Raising a lower bound with batches of operators: one C=C bond of allyl alcohol with its C1–C2 bond stretched to 1.50 Å

Allyl alcohol (C₃H₆O, SMILES C=CCO, with its heavy atoms numbered from the left), with its C1–C2 bond stretched from 1.32 to 1.50 Å. We keep 4 electrons in 4 localized RHF/6-31G orbitals, and freeze the other 28. Filled in the mean field: 1 = σ(C1–C2), 2 = π(C1–C2). Empty: 3 = π*(C1–C2), 4 = σ*(C1–C2).

Let a_p and b_p remove an up and a down electron from orbital p, and E_pq = a_p†a_q + b_p†b_q. Then H = Σ h_pq E_pq + ½ Σ (pq|rs) (E_pq E_rs − δ_qr E_ps) is defined by these rounded integrals, with h_pq = h_qp and (pq|rs) = (qp|rs) = (rs|pq). Any others are set to zero. That can drop small repulsion integrals. With that and the rounding, this H is only a model of the active space. Energies are in millihartree.
h11 = −2354, h22 = −1666, h33 = −1490, h44 = −1388, h12 = 3, h14 = 2, h23 = 7, h34 = −3
(11|11) = 691, (11|22) = 475, (11|33) = 489, (11|44) = 640, (22|22) = 423, (22|33) = 441, (22|44) = 468, (33|33) = 483, (33|44) = 503, (44|44) = 642
(12|12) = 55, (13|13) = 24, (14|14) = 152, (23|23) = 141, (24|24) = 25, (34|34) = 38
(11|12) = −2, (11|14) = −5, (11|23) = −6, (22|14) = 2, (22|23) = 3, (33|14) = −10, (33|23) = −12, (44|12) = −2, (44|14) = −2, (44|23) = −3
(12|13) = −3, (12|34) = 41, (13|24) = 24, (13|34) = −3, (14|23) = 112

E₀ is the lowest energy of this finite-basis H for 4 electrons with total spin 0. ⟨H⟩ is linear in the moments γ_pq = ⟨E_pq⟩ and Γ(pq|rs) = ⟨E_pq E_rs⟩ − δ_qr γ_ps, the spin-free one- and two-electron reduced density matrices (RDMs). As H is real, we can take the state to be real, with γ_pq = γ_qp and Γ(pq|rs) = Γ(rs|pq) = Γ(qp|sr). Minimizing ⟨H⟩ over all values of the moments that meet a chosen set of necessary conditions is a semidefinite program, and gives a lower bound (the variational 2-RDM method, or bootstrap).

Our operators are the excitations E_pq, the triplet excitations M_pq = √6 b_p†a_q, the singlet pairs S_pq = b_q a_p + b_p a_q, the triplet pairs T_pq = √6 a_q a_p, the hole pairs S† and T†, and c_p = √2 a_p and c†. The square roots only clear fractions. Averaging a state over all directions of its spin leaves γ and Γ unchanged, so we always do so, for trial states too. Then γ and Γ determine the averages of our operators' products.

The N-representability conditions that we impose are:
- Sum rules, two for the number of electrons and one for the total spin: Σ γ_pp = 4, Σ_r Γ(pq|rr) = 3γ_pq and Σ_r Γ(pr|rq) = 0.
- Box bounds: 0 ≤ γ_pp ≤ 2, 0 ≤ Γ(pp|qq) ≤ 4, and any other γ is within ±1 and Γ within ±2.
- ⟨A†A⟩ ≥ 0 for each single operator A above.
- The square O†O has ⟨O†O⟩ ≥ 0 for every real combination O of the operators in a chosen basis, so that their moment matrix ⟨A†B⟩ is positive semidefinite. It has a block for each type of operator, and the constant 1 counts as type E. Complete blocks give the P (S, T), Q (S†, T†) and G (E, M) conditions.

This H is small enough to diagonalize, so we do that first. To make a trial state, we take the main kets of the exact lowest state, and optimize and round their amplitudes. This trial state, which we don't normalize, gives an upper bound. In its kets, pq creates the singlet pair a_p†b_q† + a_q†b_p†, and pp creates a_p†b_p†.
ψ = 200|11 22⟩ − 44|11 33⟩ − 14|22 44⟩ − 7|14 23⟩ + 6|12 34⟩ + 5|33 44⟩ − 3|11 44⟩
Its energy is U ≈ −5200.020, and its correlation energy, counted from its first ket, is 64. The orbitals hold 1.98, 1.90, 0.10 and 0.02 electrons. By the gap we mean U minus the lower bound, and by a gain or loss a rise or fall of the lower bound. We also solve with complete blocks beforehand, and use that bound and E₀ to judge our progress and decide when to stop.

We start with these operators in the basis:
Complete blocks: S, S†, T, T†
The bound is then −5319.3.

For a large molecule, one solve for each operator is too slow, so here we add batches of up to 5. A candidate is an operator or small group that would give its block a negative eigenvalue at the minimizer, and its square is that of the lowest eigenvector. In each round we shortlist up to 80 candidates, by cheap estimates that use ψ. Choices are made before rounding, and ties or very near ties are broken arbitrarily. Gains, losses and computed bounds follow from the rounded gaps, so a very small gain or loss shows as zero. Moments, matrix entries, weights and other diagnostics are each rounded from unrounded values, so they can disagree in the last digits, or show as zero when small. Numbers are computed in floating point unless they are called proved. Proved bounds are rounded outwards, and the windows between them come from the printed numbers, as do percentages. By the minimizer we mean the optimal moments, taken near their analytic centre if they aren't unique.

If a square averages to −v at the minimizer, forcing it up to zero should raise the bound by about kv²/2, where k is its stiffness. A new operator often gains more than that, since it allows other squares too. One extra solve gives the stiffness of every square: 1/k = gᵀ(∇²Φ)⁻¹g, where g is the gradient of that average with respect to the independent moments, and Φ = −μ Σ log det is the interior-point solver's barrier, summed over the blocks and scalar inequalities, at the central path's point with μ = gap/200.

Candidates can overlap, if they push the minimizer the same way. With C_ij = g_iᵀ(∇²Φ)⁻¹g_j, the overlap of two is C_ij/√(C_ii C_jj), and a batch's joint estimate is the maximum of w·v − wᵀCw/2 over weights w ≥ 0. We fill batches in several ways: by violation per operator, by estimate per operator, by whatever adds most to the joint estimate per operator, and by estimate within each of the two most promising blocks, if that gives a full batch that is new. To offset the factors √6, we divide the violations in blocks M, T and T† by 3 before comparing them. We then solve again for each batch and keep the best. The gains of single candidates and pairs are shown only for comparison, and the pairs are mostly those with the lowest and highest overlaps.

Round 1. The gap is 119.3.
The candidates in any of the batches:
add | lowest eigenvector of the enlarged matrix | eigenvalue −v | eigenvector's square in ψ | k | kv²/2 | gain
E12, E21 | 0.7 E12 − 0.7 E21 | −0.0031 | 0.063 | 680 | <0.1 | 0.0
E14, E23, E32 | 0.8 E14 + 0.4 E32 + 0.4 E23 | −0.41 | 0.15 | 910 | 76 | 88.2
E14, E23, E32, E41 | 0.6 E14 + 0.6 E23 + 0.4 E32 + 0.4 E41 | −0.72 | 0.18 | 380 | 98 | 111.1
M34, M43 | 0.7 M34 + 0.7 M43 | −0.0092 | 0.13 | 88 | <0.1 | 0.0
M43, M44 | 0.8 M44 + 0.6 M43 | −0.0013 | 0.13 | 180 | <0.1 | 0.0
Some pairs of them:
one | other | overlap | gain from both
E12, E21 | M34, M43 | 0.72 | 0.0
E12, E21 | M43, M44 | 0.27 | 0.0
E14, E23, E32 | M43, M44 | −0.28 | 88.2
The batches:
filled by | candidates | sum of estimates | joint estimate | gain
most violated | E14, E23, E32, E41 | 98 | 98 | 111.1
highest estimates | E14, E23, E32; M34, M43 | 76 | 76 | 88.2
best joint estimate | E14, E23, E32; M43, M44 | 76 | 80 | 88.2
block E only | E14, E23, E32; E12, E21 | 76 | 79 | 88.2
We keep E14, E23, E32 and E41.

The dual solution is a certificate: it writes ⟨H⟩ as the bound plus nonnegative terms, such as weighted squares. A term's slack is its value in ψ, so the slacks add up to the gap and show where the bound, or ψ, falls short. In a tight certificate, an operator's square can therefore have a large weight only if the operator nearly annihilates ψ. A certificate's split into squares isn't unique, so squares that we quote in different places can come from different splits.

Round 2. The gap is 8.15.
Terms with most slack, taking at most one from each block: the square of E14 + 0.55 E23 + 0.23 E32 + 0.14 E41 with weight 305 has 0.9; the square of S23† + 0.62 S14† − 0.51 S11† − 0.16 S22† + … with weight 23 has 0.9; the square of S23 + 0.61 S14 − 0.48 S24 + 0.34 S44 + … with weight 24 has 0.8.
The off-diagonal moments that lower the minimizer's energy most, relative to ψ, are Γ(14|14) = −0.19 (−0.14 in ψ; coefficient 152 in ⟨H⟩, counting every term with this moment), Γ(23|23) = −0.443 (−0.416 in ψ; coefficient 141 in ⟨H⟩), Γ(13|24) = −0.05 (0.01 in ψ; coefficient 48 in ⟨H⟩) and Γ(12|34) = −0.075 (−0.052 in ψ; coefficient 82 in ⟨H⟩).
The candidates in any of the batches:
add | eigenvector | −v | in ψ | k | kv²/2 | gain
1 | E23 + 0.2 E32 + 0.09 E41 + 0.07 + … | −0.0055 | 0.0092 | 13000 | 0.20 | 0.32
E11 | E23 + 0.2 E32 + 0.09 E41 + 0.04 E11 + … | −0.0076 | 0.011 | 8800 | 0.25 | 0.43
E12, E43 | 0.9 E12 + 0.5 E43 + … | −0.012 | 0.0019 | 6300 | 0.45 | 0.65
E21, E24 | E24 − 0.3 E21 + … | −0.013 | 0.011 | 8700 | 0.74 | 0.67
E22 | 0.9 E23 + 0.3 E14 + 0.2 E32 + 0.05 E22 + … | −0.0077 | 0.011 | 6800 | 0.20 | 0.44
E33 | 0.9 E14 + 0.2 E23 − 0.2 E33 + 0.1 E32 + … | −0.012 | 0.012 | 12000 | 0.86 | 0.93
E44 | 0.9 E23 − 0.4 E44 + 0.2 E32 + 0.09 E41 + … | −0.010 | 0.0082 | 17000 | 0.85 | 0.71
Some pairs of them:
one | other | overlap | gain from both
1 | E11 | 0.99 | 1.01
E11 | E22 | 0.97 | 1.14
E12, E43 | E44 | −0.22 | 1.17
E22 | E44 | 0.17 | 1.04
The batches:
filled by | candidates | sum of estimates | joint estimate | gain
most violated | E33; E44; E22; E11; 1 | 2.36 | 1.1 | 1.22
highest estimates | E44; E33; E21, E24; E11 | 2.70 | 1.2 | 1.18
best joint estimate | E44; E12, E43; E33; 1 | 2.36 | 2.0 | 1.83
We keep the constant, E12, E33, E43 and E44.

Round 3. The gap is 6.32.
The candidates in any of the batches:
add | eigenvector | −v | in ψ | k | kv²/2 | gain
E11 | 0.4 E44 + 0.4 E11 − 0.05 E12 − 0.8 + … | −0.0022 | 0.00033 | 120000 | 0.29 | 0.46
E13, E24, E31, E42 | 0.7 E24 + 0.7 E13 + 0.05 E31 + 0.05 E42 + … | −0.014 | 0.0087 | 15000 | 1.5 | 1.31
E13, E24, E42 | 0.8 E13 + 0.7 E24 + 0.05 E42 + … | −0.010 | 0.0043 | 35000 | 1.8 | 0.96
E22 | 0.4 E33 + 0.4 E22 − 0.07 E44 − 0.8 + … | −0.0023 | 0.00038 | 110000 | 0.29 | 0.46
Some pairs of them:
one | other | overlap | gain from both
E11 | E13, E24, E31, E42 | 0.35 | 1.82
E11 | E22 | 1.00 | 0.46
E13, E24, E42 | E22 | 0.02 | 1.61
The batches:
filled by | candidates | sum of estimates | joint estimate | gain
most violated | E13, E24, E31, E42; E22 | 1.79 | 1.5 | 1.82
highest estimates | E13, E24, E42; E11; E22 | 2.38 | 2.0 | 1.61
best joint estimate | E13, E24, E42; E11; E22 | 2.38 | 2.0 | 1.61
We keep E13, E22, E24, E31 and E42. The sum E22 + E33 counts the electrons in π(C1–C2) and π*(C1–C2) together, and that number fluctuates much less than its parts: its variance is 0.0008 in ψ, against 0.19 for E22 alone. The new certificate has E22 in the square of E22 + E33 + 0.15 E23 − 2 + …, with weight 88.

Round 4. The gap is 4.50.
Slack in each block or other part of the certificate, leaving out any that rounds to zero: E 1.99, S 1.55, S† 0.60, T 0.18, T† 0.18.
Terms with most slack: the square of S24 − 0.12 S13 + 0.06 S34 + … with weight 107 has 1.1; the square of E14 + 0.82 E23 + 0.28 E32 + 0.16 E41 + … with weight 231 has 0.9.
The candidates in any of the batches:
add | eigenvector | −v | in ψ | k | kv²/2 | gain
E21 | 0.9 E12 + 0.4 E43 − 0.08 E21 + 0.05 E24 + … | −0.00059 | 0.0017 | 130000 | 0.02 | 0.05
E34 | 0.9 E12 + 0.4 E43 − 0.1 E34 + 0.03 E13 + … | −0.00030 | 0.0014 | 110000 | <0.01 | 0.01
M14, M23, M32, M41 | 0.7 M14 + 0.7 M23 − 0.2 M32 − 0.09 M41 | −0.050 | 0.0050 | 1200 | 1.5 | 1.76
Some pairs of them:
one | other | overlap | gain from both
E21 | E34 | 0.79 | 0.06
E21 | M14, M23, M32, M41 | −0.27 | 1.96
E34 | M14, M23, M32, M41 | −0.45 | 1.90
The batches:
filled by | candidates | sum of estimates | joint estimate | gain
most violated | M14, M23, M32, M41; E21 | 1.52 | 1.7 | 1.96
highest estimates | M14, M23, M32, M41; E21 | 1.52 | 1.7 | 1.96
best joint estimate | M14, M23, M32, M41; E34 | 1.5 | 2.0 | 1.90
We keep E21, M14, M23, M32 and M41. The new certificate has E21 in the square of E12 + 0.5 E43 − 0.07 E21 + 0.07 + …, with weight 177.

With 19 operators added, the bound is −5202.564 and the gap is 2.544. We stop here, because little is left to gain in this way.

Gains from completing one block: E → 0.371; M → 0.064.
Completing every block, which gives all of P, Q and G, would leave a gap of 2.149. Adding the T1 and T2 conditions as well, ⟨O†O + OO†⟩ ≥ 0 for every cubic O, would leave 0.429.

Call an orbital full if it holds over 1.5 electrons in ψ, empty if under 0.5, and otherwise half-full. This is what the bound loses when a whole class of operators is taken out of the basis, leaving aside the constant and any linear operators:
block | takes electrons from | puts them into | operators | loss
E | full | full | 3 | 2.95
E | empty | full | 4 | 116.8
E | full | empty | 4 | 116.8
E | empty | empty | 3 | 2.95
M | empty | full | 2 | 1.91
M | full | empty | 2 | 1.91
S | full, full | – | 3 | 2.35
S | empty, full | – | 4 | 0.075
S | empty, empty | – | 3 | 54.9
S† | – | full, full | 3 | 3.07
S† | – | empty, full | 4 | 0.042
S† | – | empty, empty | 3 | 3.07
T | full, full | – | 1 | 0.000
T | empty, full | – | 4 | 0.000
T | empty, empty | – | 1 | 0.000
T† | – | full, full | 1 | 0.000
T† | – | empty, full | 4 | 0.000
T† | – | empty, empty | 1 | 0.000

The sum-of-squares certificate for the conditions that we chose, rounded to rational numbers and verified in exact arithmetic, proves E₀ ≥ −5202.564. These are some of its main squares:
weight | operator | slack
448 | E14 + 0.28 E23 + 0.16 E32 + 0.1 E41 + … | 0.41
179 | E12 + 0.5 E43 − 0.07 E21 + … | 0.34
143 | E23 + 0.22 E32 + 0.09 E41 − 0.04 + … | 0.59
94 | E22 + 0.98 E33 + 0.04 E44 − 2 + … | 0.09
70 | M14 + 0.33 M23 − 0.1 M32 − 0.09 M41 | 0.05
39 | S11† + 0.51 S22† + 0.13 S33† + 0.09 S44† + … | 0.08
To see why E14 and E32 go together, note that E14|14 23⟩ = 2 E32|11 22⟩ and E14|12 34⟩ = −E32|11 22⟩. In ψ, |14 23⟩, |12 34⟩ and |11 22⟩ have amplitudes −7, 6 and 200, so they cancel in E14 + 0.1 E32. Its square averages to 0.010 in ψ, against 0.029 for E14 alone.
Since E12 puts an electron into the nearly full σ(C1–C2), it nearly annihilates ψ, and its square averages to only 0.026 there.
Note that E23|11 33⟩ = E32|11 22⟩. These kets have amplitudes −44 and 200 in ψ, so they cancel in E23 + 0.22 E32. Its square averages to 0.020 in ψ, against 0.11 for E23 alone.

With the trial state, we have proved −5202.564 ≤ E₀ ≤ −5200.019, a window of 2.545, or 4.0% of ψ's correlation energy. Our earlier diagonalization gave E₀ ≈ −5200.405, so the lower bound is off by 2.159 and the upper by 0.386.